Confining the equilibrium size of ¹Ag in two electrons on four charges 3/4 (60° rhombus)

Two electrons move in the continuum around fixed point charges: X(1), X(2), X(3) and X(4) go round a rhombus of side R, whose angle at X(1) is 60°. In atomic units Ĥ = h₁ + h₂ + 1/r₁₂ + C/R, with h = −∇²/2 − (3/4)/r_X(1) − (3/4)/r_X(2) − (3/4)/r_X(3) − (3/4)/r_X(4). Here C/R is the centres' exact repulsion, so C is 5·(9/16)/1 + (9/16)/1.732 ≈ 3.137. The point group is D2h, with X(1) at (0.87, 0, 0)R, X(2) at (0, 0.50, 0)R, X(3) at (−0.87, 0, 0)R and X(4) at (0, −0.50, 0)R. E(R) is the lowest level in ¹Ag (totally symmetric). Where is its minimum, with the shape held fixed?

Bounds are rounded outwards (lower ones down, upper ones up), C is rounded down in the bound for small R, and each chord's constant term comes from its rounded slope. Gaps and percentages come from the printed numbers, and the gaps are rounded up.

At each size, h is replaced by certified lower bounds on its levels, and 1/r₁₂ by the smaller (Q r₁₂ Q)⁻¹ on a set Q of orbital pairs. That is Bazley's lower bound on E, and it also gives a ρ below the next level. A normalized ψ of K correlated Gaussians gives the upper bound λ, with residual r = (Ĥ − λ)ψ. For a shift c that makes Ĥ + c positive, (Ĥ − E)(Ĥ − ρ)/(Ĥ + c) ≥ 0. This weighted form of Temple's inequality puts E within the gap μ(ρ + c)/(ρ − λ) of λ, for a certified μ ≥ ⟨r|(Ĥ + c)⁻¹|r⟩, rounded up far enough to cover the rounding of λ. An uncertified scan with a small basis locates the well and guides the choice of sizes. At R = 1.9, where ρ = −0.255 and c = 2.769:

K | λ | weighted gap
8 | −0.9069 | 0.00781·2.514/0.6519 ≤ 0.0302
16 | −0.90986 | 0.00174·2.514/0.65486 ≤ 0.00668
32 | −0.91043 | 0.000276·2.514/0.65543 ≤ 0.00106
64 | −0.910526 | 3.16×10⁻⁵·2.514/0.655526 ≤ 0.000122
128 | −0.9105369 | 3.17×10⁻⁶·2.514/0.6555369 ≤ 0.0000122
256 | −0.91053794 | 4.01×10⁻⁷·2.514/0.65553794 ≤ 0.00000154

The well's lowest upper bound is U = −0.91053794, at R = 1.9. Other sizes, each with its own c, can do with fewer Gaussians where they lie well above that:

R | Bazley | ρ | K | λ | weighted gap | best lower bound L | seconds
0.8 | −0.3042 | 0.920 | 8 | −0.2614 | 0.00920·5.199/1.1814 ≤ 0.0405 | −0.3019 | 5.2
1.45 | −0.8909 | −0.058 | 32 | −0.86810 | 0.000273·3.079/0.81010 ≤ 0.00104 | −0.86914 | 6.9
1.8 | −0.9263 | −0.223 | 64 | −0.909007 | 3.25×10⁻⁵·2.735/0.686007 ≤ 0.000130 | −0.909137 | 11
1.88 | −0.9265 | −0.249 | 256 | −0.91046921 | 4.32×10⁻⁷·2.523/0.66146921 ≤ 0.00000165 | −0.91047086 | 97
1.897 | −0.9264 | −0.254 | 256 | −0.91053449 | 3.53×10⁻⁷·2.513/0.65653449 ≤ 0.00000136 | −0.91053585 | 100
1.9 | −0.9264 | −0.255 | 256 | −0.91053794 | 4.01×10⁻⁷·2.514/0.65553794 ≤ 0.00000154 | −0.91053948 | 110
1.908 | −0.9261 | −0.257 | 256 | −0.91053566 | 3.67×10⁻⁷·2.499/0.65353566 ≤ 0.00000141 | −0.91053707 | 110
1.921 | −0.9260 | −0.261 | 256 | −0.91049693 | 4.74×10⁻⁷·2.486/0.64949693 ≤ 0.00000182 | −0.91049875 | 110
1.99 | −0.9249 | −0.284 | 128 | −0.9096212 | 3.84×10⁻⁶·2.42/0.6256212 ≤ 0.0000149 | −0.9096361 | 27
2.35 | −0.9041 | −0.433 | 32 | −0.89235 | 0.000331·1.842/0.45935 ≤ 0.00133 | −0.89368 | 5.8
4.5 | −0.7309 | −0.600 | 8 | −0.7215 | 0.0120·1.393/0.1215 ≤ 0.1376 | −0.7309 | 4.3
9.5 | −0.6071 | −0.589 | 8 | −0.6011 | 0.000996·1.651/0.0121 ≤ 0.1360 | −0.6071 | 11
20 | −0.5812 | −0.572 | 8 | −0.58051 | 0.000373·1.842/0.00851 ≤ 0.08074 | −0.5812 | 12

Scaling lengths by R turns R²Ĥ into a kinetic energy plus R times a fixed potential, so R²E is concave and lies above its chords. Between sizes a and b, R²(E − U) is therefore at least its own chord less |U|(R − a)(b − R). Give each size with L > U the reach w = R√((L − U)/|U|), rounded down. By Cauchy–Schwarz, E stays above U between two sizes whose reaches add up to more than the step between them:

R | L − U | w | w + next w, against the step
0.8 | 0.60863794 | 0.654 | 0.963 > 0.65
1.45 | 0.04139794 | 0.309 | 0.3796 > 0.35
1.8 | 0.00140094 | 0.0706 | 0.0867 > 0.08
1.88 | 0.00006708 | 0.0161 | 0.01897 > 0.017
1.897 | 0.00000209 | 0.00287 | —
1.9 | −0.00000154 | no reach | —
1.908 | 0.00000087 | 0.00186 | 0.01446 > 0.013
1.921 | 0.00003919 | 0.0126 | 0.0752 > 0.069
1.99 | 0.00090184 | 0.0626 | 0.3816 > 0.36
2.35 | 0.01685794 | 0.319 | 2.309 > 2.15
4.5 | 0.17963794 | 1.99 | 7.47 > 5
9.5 | 0.30343794 | 5.48 | 17.48 > 10.5
20 | 0.32933794 | 12 | —

For small R, uniting the centres and dropping the electrons' repulsion (1s², charge 3) gives E ≥ −9 + 3.1372/R, which is at least 1.45 up to R = 0.3. Its reach there is 0.483, and 1.137 > 0.5 joins it to R = 0.8. For large R, the lowest level of h is above −0.3939 at R = 20 and never falls on stretching (Lieb and Simon), so from there on E ≥ −0.7878 > U. Over all R, then, E is lowest between R = 1.897 and 1.908 (±0.29%). The chords there, rounded down to R²E ≥ 3.29013066 − 3.46167273R and 3.29880403 − 3.46623766R, keep E above −0.9105395 and −0.9105424, so that minimum is in [−0.9105424, −0.91053794]. The minimum is between 0.34803794 and 0.3480424 below separated centres with one 1s electron on a charge 3/4 and one 1s electron on another charge 3/4 (−9/32 − 9/32 = −0.5625), a depth known to ±0.00064%. Other ways of breaking up, or of changing shape, may lie lower. Bazley's bounds alone first exceed U at R = 1.45 and 2.35, going outwards.